Free energy of the three-state Potts antiferromagnet on the body-centred cubic lattice

The infinite body-centred cubic lattice has a site at each integer (x,y,z). Bonds join sites that differ by (1,0,0), (0,1,0), (0,0,1) or (1,1,1). Each site has one of the colours a, b, c, and δᵢⱼ is 1 for equal colours and 0 otherwise. The Boltzmann weight has a factor (2/3)^δᵢⱼ for each bond. Z sums these weights on a box of N sites with free boundaries. Bound p = lim (ln Z)/N, which is −βf per site.

Bounds are rounded outwards (lower ones down, upper ones up). Gaps and percentages come from the printed numbers.

Label sublattices by x + y + z mod 2, and give the states a, b, c independent probabilities (1/5, 4/15, 8/15) on sublattice 0; (6/13, 5/13, 2/13) on sublattice 1. By Gibbs–Bogoliubov, p is at least any state's entropy plus its mean log weight, here 1.0110 + (72/65) ln(2/3), so p ≥ 0.5618.

Order the sites by z, then y, then x, and write the weight as a product of one factor W per site, which depends on that site and on a few earlier ones, its shield. Summing over the last site turns its W into a number R(shield), and so on backwards, so each site multiplies Z by between min R and max R. Moving a positive factor from some sites in one W to their translates in another leaves p unchanged, and can make R more even. Site 0 is the origin, and its shield is the first k of 1, 2, … = (−1,0,0), (0,−1,0), (0,0,−1), (−1,−1,−1), (1,−1,0), (0,1,−1), (1,0,−1), (−1,−1,0), (−1,0,−1), (0,−1,−1). Shield states are listed up to permuting the colours.

With nothing moved, only the sites that interact with site 0 matter.
W = (2/3)^(δ₀₁ + δ₀₂ + δ₀₃ + δ₀₄), so R(aaaa) = 16/81 + 2 = 178/81, R(aaab) = R(aaba) = R(abaa) = R(abbb) = 8/27 + 2/3 + 1 = 53/27, R(aabb) = R(abab) = R(abba) = 2×4/9 + 1 = 17/9, and otherwise R = 16/9.
Hence 16/9 ≤ e^p ≤ 178/81, and 0.575 ≤ p ≤ 0.788.

At k = 6, move factors from 1,2 to 0,5 and 2,3 to 0,6.
W = (2/3)^(δ₀₁ + δ₀₂ + δ₀₃ + δ₀₄) · (18/17)^(δ₀₅ + δ₀₆ − δ₁₂ − δ₂₃). The 122 sums run from R(aabcaa) = 0.4706 + 2×0.6296 ≈ 1.730 to R(abaacc) = 0.296 + 0.667 + 1.121 = 2.084.
Hence, rounding outwards, 1.729 ≤ e^p ≤ 2.085, and 0.547 ≤ p ≤ 0.735.

Next, arbitrary moved factors are optimized for each side separately, the lower one by a local search. The upper bound is then the Markov entropy decomposition, which replaces the entropy per site by that of a site given its shield. Gaps are relative to Δ = p − 0.5580, the gain over uniformly random states, which is 0.0765 at the midpoint of the best bounds.
k | shield states | p ≥ | p ≤ | gap/Δ | time
4 | 14 | 0.575 | 0.788 | 278% | 0.05 s
5 | 41 | 0.575 | 0.729 | 201% | 0.06 s
6 | 122 | 0.575 | 0.724 | 195% | 0.09 s
7 | 365 | 0.581 | 0.697 | 152% | 0.2 s
8 | 1,094 | 0.583 | 0.688 | 137% | 0.3 s
9 | 3,281 | 0.597 | 0.681 | 110% | 1 s
10 | 9,842 | 0.610 | 0.659 | 64% | 8 s

Adding (0,−1,−1) at k = 10 divides the gap by 1.7, while adding (0,1,−1) at k = 6 removes 3.2% of it. The Bethe approximation, 0.6275, is not excluded by the bounds. At k = 7, the upper bound is 0.788 with nothing moved, no better with one-site factors, 0.699 with pairs and 0.697 with triples, as with all factors.

The local distribution that attains the k = 10 upper bound has, uncertified, ⟨δᵢⱼ⟩ = 0.191, against 0.277 in the product state. With the weight (2/3)^(δᵢⱼ) changed to w^(δᵢⱼ), w = 1/2 gives p ≤ 0.512 and w = 8/9 gives p ≤ 0.949. As p is convex in ln w, with slope 4⟨δᵢⱼ⟩, chords to p ≥ 0.610 prove 0.08 ≤ ⟨δᵢⱼ⟩ ≤ 0.30, averaged over bonds.